Testing the correlations of five spins 1

Let Cᵢⱼ = ⟨Sᵢ·Sⱼ⟩, with ħ = 1. Does any state have these values?
  (a) C₁₂ = −0.2, C₁₃ = −1.3, C₁₄ = −0.7, C₁₅ = −0.8, C₂₃ = 0.2, C₂₄ = −0.9, C₂₅ = −1.2, C₃₄ = 0.1, C₃₅ = −0.7, C₄₅ = −0.4
  (b) C₁₂ = −1, C₁₃ = −1.7, C₁₄ = −0.4, C₁₅ = −0.5, C₂₃ = −0.1, C₂₄ = −1.1, C₂₅ = −1, C₃₄ = −0.6, C₃₅ = −1, C₄₅ = 0.5
  (c) C₁₂ = −0.3, C₁₃ = −0.3, C₁₄ = −0.2, C₁₅ = 0.2, C₂₃ = −0.5, C₂₄ = −1.5, C₂₅ = −0.4, C₃₄ = −0.3, C₃₅ = −0.8, C₄₅ = −0.7
  (d) C₁₂ = −1, C₁₃ = −0.7, C₁₄ = −0.1, C₁₅ = −0.5, C₂₃ = −0.6, C₂₄ = 0.1, C₂₅ = −0.6, C₃₄ = −1.9, C₃₅ = −0.5, C₄₅ = −0.3

(a) Each lies in a pair's range, [−2, 1]. The total spin S of a group fixes Σ Sᵢ·Sⱼ over its pairs at [S(S+1) − Σ s(s+1)]/2, and two groups with largest spins a ≥ b have a scalar product of at least −b(a + 1). So sums of C have floors, which the tables test on each group of sites.

For three sites, the sum over all pairs is at least (0 − 3·2)/2, at S = 0. The sum from each site in turn to the rest, such as C₁₂ + C₁₃, is at least (−1)·3.
sites | all pairs ≥ −3 | each site with the rest ≥ −3
1 2 3 | −1.3 | −1.5, 0, −1.1
1 2 4 | −1.8 | −0.9, −1.1, −1.6
1 2 5 | −2.2 | −1, −1.4, −2
1 3 4 | −1.9 | −2, −1.2, −0.6
1 3 5 | −2.8 | −2.1, −2, −1.5
1 4 5 | −1.9 | −1.5, −1.1, −1.2
2 3 4 | −0.6 | −0.7, 0.3, −0.8
2 3 5 | −1.7 | −1, −0.5, −1.9
2 4 5 | −2.5 | −2.1, −1.3, −1.6
3 4 5 | −1 | −0.6, −0.3, −1.1

For four sites, the sum over all pairs is at least (0 − 4·2)/2, at S = 0. The sum from each site in turn to the rest, such as C₁₂ + C₁₃ + C₁₄, is at least (−1)·4. The three ways of splitting them into two pairs give sums such as C₁₃ + C₁₄ + C₂₃ + C₂₄, of at least (−2)·3.
sites | all pairs ≥ −4 | each site with the rest ≥ −4 | two against two ≥ −6
1 2 3 4 | −2.8 | −2.2, −0.9, −1, −1.5 | −2.7, −0.6, −2.3
1 2 3 5 | −4 | −2.3, −1.2, −1.8, −2.7 | −3.1, −1.5, −3.4
1 2 4 5 | −4.2 | −1.7, −2.3, −2, −2.4 | −3.6, −2.3, −2.5
1 3 4 5 | −3.8 | −2.8, −1.9, −1, −1.9 | −2.1, −2.4, −3.1
2 3 4 5 | −2.9 | −1.9, −0.4, −1.2, −2.3 | −2.7, −1.3, −1.8

So no state has them: C₁₂ + C₁₄ + C₁₅ + C₂₄ + C₂₅ + C₄₅ = −0.2 − 0.7 − 0.8 − 0.9 − 1.2 − 0.4 = −4.2 is 5.0% beyond its floor.

(b) Each lies in a pair's range, [−2, 1].

sites | all pairs ≥ −3 | each site with the rest ≥ −3
1 2 3 | −2.8 | −2.7, −1.1, −1.8
1 2 4 | −2.5 | −1.4, −2.1, −1.5
1 2 5 | −2.5 | −1.5, −2, −1.5
1 3 4 | −2.7 | −2.1, −2.3, −1
1 3 5 | −3.2 | −2.2, −2.7, −1.5
1 4 5 | −0.4 | −0.9, 0.1, 0
2 3 4 | −1.8 | −1.2, −0.7, −1.7
2 3 5 | −2.1 | −1.1, −1.1, −2
2 4 5 | −1.6 | −2.1, −0.6, −0.5
3 4 5 | −1.1 | −1.6, −0.1, −0.5

So no state has them: C₁₃ + C₁₅ + C₃₅ = −1.7 − 0.5 − 1 = −3.2 is 6.7% beyond its floor.

(c) Each lies in a pair's range, [−2, 1].

sites | all pairs ≥ −3 | each site with the rest ≥ −3
1 2 3 | −1.1 | −0.6, −0.8, −0.8
1 2 4 | −2 | −0.5, −1.8, −1.7
1 2 5 | −0.5 | −0.1, −0.7, −0.2
1 3 4 | −0.8 | −0.5, −0.6, −0.5
1 3 5 | −0.9 | −0.1, −1.1, −0.6
1 4 5 | −0.7 | 0, −0.9, −0.5
2 3 4 | −2.3 | −2, −0.8, −1.8
2 3 5 | −1.7 | −0.9, −1.3, −1.2
2 4 5 | −2.6 | −1.9, −2.2, −1.1
3 4 5 | −1.8 | −1.1, −1, −1.5

For four sites, the sum over all pairs is at least (0 − 4·2)/2, at S = 0. The sum from each site in turn to the rest, such as C₁₂ + C₁₃ + C₁₄, is at least (−1)·4. The three ways of splitting them into two pairs give sums such as C₁₃ + C₁₄ + C₂₃ + C₂₄, of at least (−2)·3.
sites | all pairs ≥ −4 | each site with the rest ≥ −4 | two against two ≥ −6
1 2 3 4 | −3.1 | −0.8, −2.3, −1.1, −2 | −2.5, −1.3, −2.4
1 2 3 5 | −2.1 | −0.4, −1.2, −1.6, −1 | −1, −1.4, −1.8
1 2 4 5 | −2.9 | −0.3, −2.2, −2.4, −0.9 | −1.9, −2.3, −1.6
1 3 4 5 | −2.1 | −0.3, −1.4, −1.2, −1.3 | −1.1, −1.1, −2
2 3 4 5 | −4.2 | −2.4, −1.6, −2.5, −1.9 | −3, −1.9, −3.5

So no state has them: C₂₃ + C₂₄ + C₂₅ + C₃₄ + C₃₅ + C₄₅ = −0.5 − 1.5 − 0.4 − 0.3 − 0.8 − 0.7 = −4.2 is 5.0% beyond its floor.

(d) Each lies in a pair's range, [−2, 1].

sites | all pairs ≥ −3 | each site with the rest ≥ −3
1 2 3 | −2.3 | −1.7, −1.6, −1.3
1 2 4 | −1 | −1.1, −0.9, 0
1 2 5 | −2.1 | −1.5, −1.6, −1.1
1 3 4 | −2.7 | −0.8, −2.6, −2
1 3 5 | −1.7 | −1.2, −1.2, −1
1 4 5 | −0.9 | −0.6, −0.4, −0.8
2 3 4 | −2.4 | −0.5, −2.5, −1.8
2 3 5 | −1.7 | −1.2, −1.1, −1.1
2 4 5 | −0.8 | −0.5, −0.2, −0.9
3 4 5 | −2.7 | −2.4, −2.2, −0.8

sites | all pairs ≥ −4 | each site with the rest ≥ −4 | two against two ≥ −6
1 2 3 4 | −4.2 | −1.8, −1.5, −3.2, −1.9 | −1.3, −3.6, −3.5
1 2 3 5 | −3.9 | −2.2, −2.2, −1.8, −1.6 | −2.4, −2.6, −2.8
1 2 4 5 | −2.4 | −1.6, −1.5, −0.3, −1.4 | −1.1, −1.7, −2
1 3 4 5 | −4 | −1.3, −3.1, −2.3, −1.3 | −3, −3.4, −1.6
2 3 4 5 | −3.8 | −1.1, −3, −2.1, −1.4 | −2.9, −3.4, −1.3

So no state has them: C₁₂ + C₁₃ + C₁₄ + C₂₃ + C₂₄ + C₃₄ = −1 − 0.7 − 0.1 − 0.6 + 0.1 − 1.9 = −4.2 is 5.0% beyond its floor.